Lower bounds from smaller clusters, for charges (+4, −1, −1, −1, −1) of masses (5, 5, 1.5, 1, 1)

Five point charges move in continuous three-dimensional space, with H = Σ pᵢ²/2mᵢ + Σᵢ<ⱼ qᵢqⱼ/rᵢⱼ and ħ = 1. Particles 1 to 5 have charges +4, −1, −1, −1, −1 and masses 5, 5, 1.5, 1, 1. E is the bottom of the spectrum, at zero total momentum, with identical particles symmetric in space. Labels such as 12 name groups of particles. Bound E by splitting H.

Bounds are rounded outwards (lower ones down, upper ones up). Gaps, and percentages of them, come from the printed numbers.

If H is split into pieces, E is at least the sum of their ground energies. An attraction −g/r with kinetic energy νk²/2, where the momentum k is conjugate to the separation, has the ground energy −g²/(2ν). An isolated pair has ν = 1/mᵢ + 1/mⱼ:
attracting pairs | g | ν | energy alone
12 | 4 | 0.4 | −20
13 | 4 | 13/15 | −9.231
14, 15 | 4 | 1.2 | −20/3

Drop the repulsions (23, 24, 25, 34, 35, 45) and divide each particle's kinetic energy equally among its attractions. Rounded down, the pairs get ν₁₂ = 0.25; ν₁₃ = 0.7166; ν₁₄ = ν₁₅ = 1.05, so E ≥ −½[16/0.25 + 16/0.7166 + 2 × 16/1.05] ≥ −58.402. Better, particle 1 gives all to 12. Then ν₁₂ = 0.4; ν₁₃ = 2/3; ν₁₄ = ν₁₅ = 1, and E ≥ −½[16/0.4 + 16/(2/3) + 2 × 16/1] = −48.000.

At zero total momentum p₁ can be eliminated, and any combination Σcₙpₙ with cⱼ − cᵢ = 1 (and c₁ = 0) is conjugate to the separation of i and j. A semidefinite program picks
k₁₂ = p₂ + 0.337p₃ + 0.362p₄ + 0.362p₅, ν₁₂ = 0.39
k₁₃ = 0.077p₂ + p₃ + 0.106p₄ + 0.106p₅, ν₁₃ = 0.814
k₁₄ = 0.043p₂ + 0.055p₃ + p₄ + 0.061p₅, ν₁₄ = 1.134
k₁₅ = 0.043p₂ + 0.055p₃ + 0.061p₄ + p₅, ν₁₅ = 1.134
To three decimals, Σνk² is 0.399p₂² + 0.865p₃² + 1.198p₄² + 1.198p₅² + 0.399p₂·p₃ + 0.399p₂·p₄ + 0.399p₂·p₅ + 0.4p₃·p₄ + 0.4p₃·p₅ + 0.397p₄·p₅, and twice the kinetic energy is 0.4p₂² + 0.867p₃² + 1.2p₄² + 1.2p₅² + 0.4p₂·p₃ + 0.4p₂·p₄ + 0.4p₂·p₅ + 0.4p₃·p₄ + 0.4p₃·p₅ + 0.4p₄·p₅. Unrounded, the latter minus the former is positive semidefinite. So E ≥ −½[16/0.39 + 16/0.814 + 2 × 16/1.134] ≥ −44.451.

A triple can also keep part of a repulsion. Each takes a positive part of the kinetic form, which fixes its three ν (rounded here, with their shares of the isolated values; the rest of each is spent in triples that lack that pair). Its energy is at least inf (hφ)/φ for its Hamiltonian h and any φ > 0 (Barta). Here log φ is a polynomial of 255 terms in compactified distances, and Bernstein expansions verify the infimum. With optimized shares:
123: potential −1.84/r₁₂ − 1.72/r₁₃ + 1/r₂₃, with ν₁₂ = 0.1824 (46%), ν₁₃ = 0.3032 (35%), ν₂₃ = 0.2557 (30%). Its pair 12 alone would have −9.281, and the triple is above −10.6044.
124 (and likewise 125): potential −1.08/r₁₂ − 1.4/r₁₄ + 1/r₂₄, with ν₁₂ = 0.1081 (27%), ν₁₄ = 0.2943 (25%), ν₂₄ = 0.2342 (20%). Its pair 12 alone would have −5.395, and the triple is above −5.8213.
134 (and likewise 135): potential −1.14/r₁₃ − 1.4/r₁₄ + 1/r₃₄, with ν₁₃ = 0.2731 (32%), ν₁₄ = 0.4382 (37%), ν₃₄ = 0.4969 (30%). Its pair 13 alone would have −2.379, and the triple is above −2.7934.
145: potential −1.2/r₁₄ − 1.2/r₁₅ + 1/r₄₅, with ν₁₄ = 0.4349 (36%), ν₁₅ = 0.4349 (36%), ν₄₅ = 0.6250 (31%). Its pair 14 alone would have −1.656, and the triple is above −1.9273.
So E ≥ −10.6044 − 2 × 5.8213 − 2 × 2.7934 − 1.9273 ≥ −29.762.

From above, 300 correlated Gaussians give E ≤ −29.330, in ball arithmetic. Relative to that energy:
pieces | E ≥ | gap | seconds
pairs, equal shares | −58.402 | 99% | –
pairs, tuned shares | −48.000 | 64% | –
pairs, mixed momenta | −44.451 | 52% | 0.03
triples | −29.762 | 1.5% | 67
Thus −29.762 ≤ E ≤ −29.330, from the row for triples. Triples close 97% of the gap that pairs leave.

The rest is uncertified. The triples' own trial energies add up to −29.660, so up to about 24% of their gap comes from bounding them, and the rest from the splitting. With the repulsions dropped, the best triples would give about −44.2. In the Gaussian state the repulsion is 3.20 (23), 3.74 (24, 25), 2.94 (34, 35) and 1.11 (45), or 73% of the pairs' gap of 15.121. Each triple's mean in that state exceeds its bound. The last column is the loss, relative to |E|, of the best splitting without that triple and its copies.
triple | mean | excess, over all copies | loss without it
123 | −10.5170 | 0.0874 | 12%
124 (×2) | −5.7493 | 0.1440 | 16%
134 (×2) | −2.7233 | 0.1402 | 11%
145 | −1.8682 | 0.0591 | 4.1%

The relaxations' optimal ⟨1/r⟩, beside the Gaussian state's:
pairs | coupling | pairs' optimum | triples' optimum | Gaussians
12 | −4 | 10.3 | 9.8 | 9.86
13 | −4 | 4.91 | 3.6 | 3.60
14, 15 | −4 | 3.53 | 2.1 | 1.98
23 | +1 | dropped | 3.1 | 3.20
24, 25 | +1 | dropped | 1.9 | 1.87
34, 35 | +1 | dropped | 1.4 | 1.47
45 | +1 | dropped | 1.0 | 1.11